Weighted clusters for the spin-1/2 ring-exchange model on the triangular kagome lattice, J = (1, 1), K = 0.05

Spins 1/2 sit on the infinite triangular kagome lattice (a kagome lattice with a small triangle set into each triangle). Its 2D cell has nine sites (A1 to A3, B1 to B6), and B5(0,−1) is B5 shifted by (0,−1) cells. Each cell's 18 bonds form two symmetry classes:
class 1, J₁ = 1: A1–B1, A1–B3, A1–B5(0,−1), A1–B6(0,−1), A2–B1, A2–B2, A2–B4, A2–B5, A3–B2, A3–B3, A3–B4(−1,0), A3–B6(−1,0) (making a connected net)
class 2, J₂ = 1: B1–B2, B1–B3, B2–B3, B4–B5, B4–B6, B5–B6 (making triangles)
H = Σ J Sᵢ·Sⱼ + K Σ R counts each bond once, with K = 0.05 and ħ = 1. Each cell has a term R on the rings A1–B1–B2–B3, A1–B5(0,−1)–B4(0,−1)–B6(0,−1), A2–B1–B3–B2, A2–B4–B6–B5, A3–B2–B1–B3 and A3–B4(−1,0)–B5(−1,0)–B6(−1,0). It is the cyclic permutation of the four spins plus its inverse. Bound the ground-state energy per site, e.

Bounds are rounded outwards (lower ones down, upper ones up). Unless stated otherwise, gaps and percentages come from the printed numbers.

Let c₁, c₂ be the means of ⟨S·S⟩ over each class and r that of ⟨R⟩ over the rings. Then e = (4/3)c₁ + (2/3)c₂ + (1/30)r. One bond has S·S = −3/4, 1/4 at total spin 0, 1, with levels −0.75, 0.25. R lies between −2 and 2. Term by term, e ≥ −2 × 0.75 − (2/3) × 0.1 > −1.5667.

Any state bounds e from above. These repeat a unit along the given cell vectors, perhaps with commuting or disjoint gates on top, so that interval arithmetic can evaluate them on the infinite lattice.
optimized unit | repeated by | e ≤
nine unentangled spins | (1,0) (0,1) | −0.2482
one 10-site and one 8-site cluster | (1,0) (1,−2) | −0.4273
one 10-site and one 8-site cluster joined by two 4-site and two 3-site gates | (1,0) (1,−2) | −0.4328

For Anderson's cluster bound, spread one cell's total couplings, 12 for c₁, 6 for c₂ and 0.3 for r, over the matching terms in a cluster, to make an operator W. Averaged over its symmetry copies, ⟨W⟩ = 9e in the ground state, so e ≥ λ/9 for its lowest eigenvalue λ. The weights can be tuned, and other terms added with weights that cancel over equivalent places, since neither changes that average. These are six of 44 clusters tried with tuned weights, each the best trade-off of bound and simplicity in its size range, except II, picked as a weaker contrast:
I, B1 with two of its four neighbours and three further sites: B1, B2, B3, A3, B4(−1,0), B6(−1,0)
II, a class-2 triangle with its three neighbours: B1, B2, B3, A1, A2, A3
III, B1 with its four neighbours and three further sites: B1, B2, B3, A3, A1, A2, B4(−1,0), B6(−1,0)
IV, A1 with its four neighbours and six further sites: A1, B1, B3, B5(0,−1), B6(0,−1), B2, B4(0,−1), A2, A3, A2(0,−1), A3(1,−1)
V, A1 with its four neighbours and eight further sites: A1, B1, B3, B5(0,−1), B6(0,−1), B2, B4(0,−1), A2(0,−1), A2, A3, A3(1,−1), B2(0,−1), B1(0,−1)
VI, A1 with its four neighbours and nine further sites: A1, B1, B3, B5(0,−1), B6(0,−1), B2, B4(0,−1), A2(0,−1), A2, A3, A3(1,−1), B2(0,−1), B1(0,−1), B2(1,−1)

The table has certified lower bounds on e, with the number of free weights in brackets. The gap is from a row's best bound to the best trial state's energy, relative to 0.4411, that state's depth below the infinite-temperature energy 1/120.
cluster | sites | bonds by class | equal weights | tuned weights | added pair terms | added four-site terms | gap | seconds
I | 6 | 4+4 | −0.5462 | −0.4786 (3) | none free | −0.4785 (6) | 10% | <0.1
II | 6 | 6+3 | −0.5480 | none free | none free | none free | 26% | <0.1
III | 8 | 8+4 | −0.5484 | −0.4582 (6) | −0.4579 (8) | −0.4559 (26) | 5.2% | 0.2
IV | 11 | 12+6 | −0.4899 | −0.4526 (4) | −0.4519 (6) | −0.4484 (21) | 3.5% | 0.6
V | 13 | 14+7 | −0.4972 | −0.4495 (24) | −0.4482 (61) | not run | 3.5% | 7
VI | 14 | 15+7 | −0.5237 | −0.4494 (25) | −0.4482 (74) | not run | 3.5% | 12
On V, tuned weights close 74% of the gap from −0.4972 and added pair terms 2.0%.

Number the sites of IV from 1 to 11. Each row's terms share its weight evenly.
for | terms | equal weight | mean in a ground state of that W | tuned weight
c₁ | 1–2, 1–3, 1–4, 1–5 | 4 | −0.297 | 9.06
c₁ | 2–8, 3–9, 4–10, 5–11 | 4 | −0.498 | 1.69
c₁ | 6–8, 6–9, 7–10, 7–11 | 4 | −0.373 | 1.25
c₂ | 2–3, 4–5 | 2 | 0.024 | 3.26
c₂ | 2–6, 3–6, 4–7, 5–7 | 4 | 0.146 | 2.74
r | 1–2–6–3, 1–4–7–5 | 0.1 | −0.815 | 0.14
r | 8–2–3–6, 9–6–2–3, 10–7–5–4, 11–7–4–5 | 0.2 | −1.430 | 0.16
Equal weights let c₁ be −0.498 on 2–8 but −0.297 on the equivalent 1–2. Tuning gives these two terms the weights 0.42 and 2.3, and both means become −0.276 in a mixture of the tuned W's lowest states. For total Sᶻ = 1/2, 3/2, 5/2, 7/2, 9/2, W's lowest levels are −4.0742, −4.0464, −3.6887, −2.6281, −1.0898, and no other sector goes below the least of them. With these rounded weights, interval Cholesky factorization proves W ≥ −4.0742, so e ≥ −0.4527. The table's −0.4526 comes from a separate certificate, with the weights tuned to seven decimals.

That optimum still tells apart operators that the lattice makes equivalent. Added terms equalize the sets (a) and (b) in turn.
set | added terms | mean just before its turn | weight
(a) | S·S on 1–6, 1–7 | 0.068 | 0.356
(a) | S·S on 2–9, 3–8, 4–11, 5–10 | 0.027 | −0.356
(b) | S·S on 1–8, 1–9, 1–10, 1–11 | 0.039 | 0.121
(b) | S·S on 8–9, 10–11 | −0.065 | −0.121
The seven earlier weights are now 9.051, 1.745, 1.204, 3.133, 2.867, 0.16, 0.14. With this rounding, W ≥ −4.0663, so e ≥ −0.4519, a gain of 0.0008. With unrounded weights, the two steps bring 31% and 69% of the gain.

The best lower bound is the table's entry for V with added pair terms, whose certificate isn't printed. So −0.4482 ≤ e ≤ −0.4328, which is 0.1846 to 0.2000 below the unentangled state's −0.2482. Diagonalizing 18 sites with periods (1,0) (1,−2) gives an uncertified −0.4443.
uncertified mean | optimum of cluster V | best trial state | difference × coefficient in e
c₁ | −0.2636 | −0.2467 | 0.0225
c₂ | −0.1405 | −0.1516 | −0.0074
r | −0.0913 | −0.0841 | 0.0002
The last column adds up to 0.0153, which differs from cluster V's gap of 0.0154 owing to rounding.

Retuning cluster V, without added terms, at other values of K gives these bounds, beside its uncertified means:
K | e ≥ | c₁ | c₂ | r
−0.55 | −0.7274 | −0.22 | −0.25 | 0.74
−0.35 | −0.6291 | −0.22 | −0.25 | 0.73
−0.15 | −0.5320 | −0.22 | −0.25 | 0.72
0.25 | −0.5752 | −0.24 | −0.08 | −1.23
0.45 | −0.7551 | −0.18 | −0.12 | −1.44
0.85 | −1.1598 | −0.12 | −0.16 | −1.57
Used as a trial state at another K, the original ground state has energy e + ((2/3)r)(K − 0.05), which can't be below that row's bound. Since e ≤ −0.4328, K = 0.25 gives r ≥ (−0.5752 + 0.4328)/(2/15) ≥ −1.068 and K = −0.35 gives r ≤ (−0.6291 + 0.4328)/(−4/15) ≤ 0.737.